Bose–Hubbard model on the Cairo pentagonal lattice at filling 1/4

Each site of the infinite Cairo pentagonal lattice holds any number of bosons, n = b†b. An A site (1/3 of all) has 4 AB bonds, and a B site has 2 AB bonds and 1 BB bond.
H = −Σ_AB K_ij − 2 Σ_BB K_ij + Σ u_i, with K_ij = b_i†b_j + h.c. and u = 3n(n − 1), to which B sites add 2n.
Bound e, the lowest energy per site at mean density ⟨n⟩ = 1/4.

Bounds and percentage ranges are rounded outwards (lower ends down, upper ends up). Gaps and other percentages come from the printed numbers.

Anderson's bound writes H as a sum of overlapping cluster Hamiltonians h, each at least its lowest level. A chemical potential handles the density: replacing u by v = u + 3.1n shifts e by 0.775. Each h conserves N = Σ n, so small N can be diagonalized (levels at or near the minimum are rounded down, to certified floors). For the tail of large N, h is bounded by a sum of one-site floors, since ±K_ij ≤ n_i + n_j.
An AB bond, from A to B, has h = −K₁₂ + ¼v₁ + ¼v₂. On |0, 2⟩, |1, 1⟩, |2, 0⟩ it is [4.05, −√2, 0; −√2, 2.05, −√2; 0, −√2, 3.05]. For N = 0…2 the lowest levels are 0, −0.0058, 0.636. For whole n the floor is 0.75n² − 0.975n ≥ 0.3n − 0.525 on A and 0.75n² − 0.475n ≥ 0.3n − 0.025 on B, so h ≥ 0.3N − 0.55, which is at least 0.05 from N = 2 on.
A BB bond has h = −2K₁₂ + ½(v₁ + v₂). On |1, 1⟩, |2, 0⟩ (symmetrized) it is [5.1, −4; −4, 8.1]. For N = 0…2 the lowest levels are 0, 0.55, 2.328. For whole n the floor is 1.5n² − 0.95n ≥ 0 on each end, so h ≥ 0 for all N.
So e ≥ −0.775 + 4/3 × (−0.0058) + 1/3 × 0 ≥ −0.783.

For the star of bonds around an A site, let h be 0.56u + 1.24n at the centre, plus the mean of 0.88u + 0.34n − 2.24K over its 4 AB neighbours. For N = 0…5 the lowest levels are 0, −0.2932, −0.287, −0.065, 0.375, 1.089. For whole n the floor is 1.68n² − 2.68n ≥ 0.9n − 1.9 on the centre and 0.66n² − 0.695n ≥ 0.9n − 0.935 on each of 4 tips, so h ≥ 0.9N − 5.64, which is at least −0.24 from N = 6 on.
For the star of bonds around a B site, let h be 0.42u + 1.19n at the centre, plus the mean of 0.22u + 0.35n − 0.88K over its 2 AB neighbours, plus 0.14u + 0.58n − K for its BB neighbour. For N = 0…4 the lowest levels are 0, −0.15, −0.153, 0.023, 0.417. For whole n the floor is 1.26n² − 1.11n ≥ 0.39n − 0.24 on the centre, 0.33n² − 0.595n ≥ 0.39n − 0.655 on each of 2 tips and 0.42n² − 0.56n ≥ 0.39n − 0.53 on one tip, so h ≥ 0.39N − 2.08, which is at least −0.13 from N = 5 on.
The stars add up to H with u replaced by u + 1.94n, so e ≥ −0.485 + 1/3 × (−0.2932) + 2/3 × (−0.153) ≥ −0.685.

Trial states bound e from above. The best Gutzwiller product of one-site states that was found has probabilities P(0), P(1), … ≈ 0.661, 0.321, 0.018, <0.001, … with |⟨b⟩| = 0.57 on A, and 0.811, 0.182, 0.007, <0.001, … with |⟨b⟩| = 0.44 on B. From its unrounded amplitudes, on-site energy 0.3289 and hopping −0.9187 give e ≤ −0.589. Products of clusters of 2 and 1 sites, holding all the BB bonds, give −0.593. Those of 3 sites, holding 1/4 of the AB bonds and all the BB bonds, give −0.596.

In the table, a cluster's bonds first have equal weights within a class, each with its share of its ends. Then each u, n and bond gets its own weight. The chemical potential is optimized for every entry. Sectors up to the listed N (lower for a row's smaller clusters) are certified one by one, on symmetric states, which hold the lowest level by Perron–Frobenius. A double star is a bond and every bond that touches it. Gaps from the reweighted bounds to −0.596 are relative to T = 0.920, the size of the hopping energy in the cluster product.
clusters | sites | N ≤ | states in the largest sector | e ≥ (equal) | e ≥ (reweighted) | gap | seconds
bonds | 2, 2 | 24 | 25 | −0.781 | −0.708 | 12% | 0.3
stars | 5, 4 | 6 | 34 | −0.689 | −0.683 | 9.5% | 0.3
pentagons | 5 | 6 | 110 | −0.668 | −0.665 | 7.5% | 0.2
double stars | 7, 6 | 9 | 1548 | −0.659 | −0.652 | 6.1% | 1

Once averaged over the lattice's symmetries, a state has the same ⟨n⟩, ⟨u⟩ and ⟨K⟩ throughout each class, and reweighting exploits that. The optimum of the equally weighted double stars has these uncertified averages:
part | averages | its best share of the class's u or K
α: 1 B site of degree 3 | ⟨n⟩ = 0.15, ⟨u⟩ = 0.32 | 0.35
β: 1 A site of degree 4 | ⟨n⟩ = 0.38, ⟨u⟩ = 0.05 | 0.55
γ: 3 B sites of degree 1 | ⟨n⟩ = 0.23, ⟨u⟩ = 0.47 | 0.15
δ: 1 A site of degree 1 | ⟨n⟩ = 0.33, ⟨u⟩ = 0.02 | 0.14
ε: 1 B site of degree 1 | ⟨n⟩ = 0.12, ⟨u⟩ = 0.24 | 0.07
1 AB bond α–β | ⟨K⟩ = 0.44 | 0.27
3 AB bonds β–γ | ⟨K⟩ = 0.57 | 0.26
1 AB bond α–δ | ⟨K⟩ = 0.44 | 0.16
1 BB bond α–ε | ⟨K⟩ = 0.27 | 0.41
ζ: 2 B sites of degree 3 | ⟨n⟩ = 0.20, ⟨u⟩ = 0.42 | 0.43
η: 4 A sites of degree 1 | ⟨n⟩ = 0.40, ⟨u⟩ = 0.05 | 0.31
4 AB bonds ζ–η | ⟨K⟩ = 0.55 | 0.31
1 BB bond ζ–ζ | ⟨K⟩ = 0.39 | 0.59
After reweighting, ⟨u⟩ = 0.40 on B sites, ⟨u⟩ = 0.05 on A sites, ⟨K⟩ = 0.51 on AB bonds and ⟨K⟩ = 0.38 on BB bonds. Leaving the weights of n, of u or of the bonds unoptimized gives −0.652, −0.652 or −0.655. With all weights free, also making equivalent sites agree on every P(n) up to n = 4 adds nothing visible. Thus −0.652 ≤ e ≤ −0.596, and the Gutzwiller bound is too high by 0.76% to 6.9% of T.

With the hopping scaled by s, using reweighted double stars:
s | e ≥ | Gutzwiller e ≤ | its largest |⟨b⟩|
1/4 | −0.049 | −0.024 | 0.50
1/2 | −0.208 | −0.161 | 0.59
3/4 | −0.423 | −0.365 | 0.58
5/4 | −0.889 | −0.822 | 0.56
3/2 | −1.130 | −1.060 | 0.55
2 | −1.619 | −1.544 | 0.54
As e is concave in s, the true hopping energy at s = 1 is at least (−1.619 + 0.596)/1 = −1.023 and at most (−0.596 + 0.208)/0.5 = −0.776.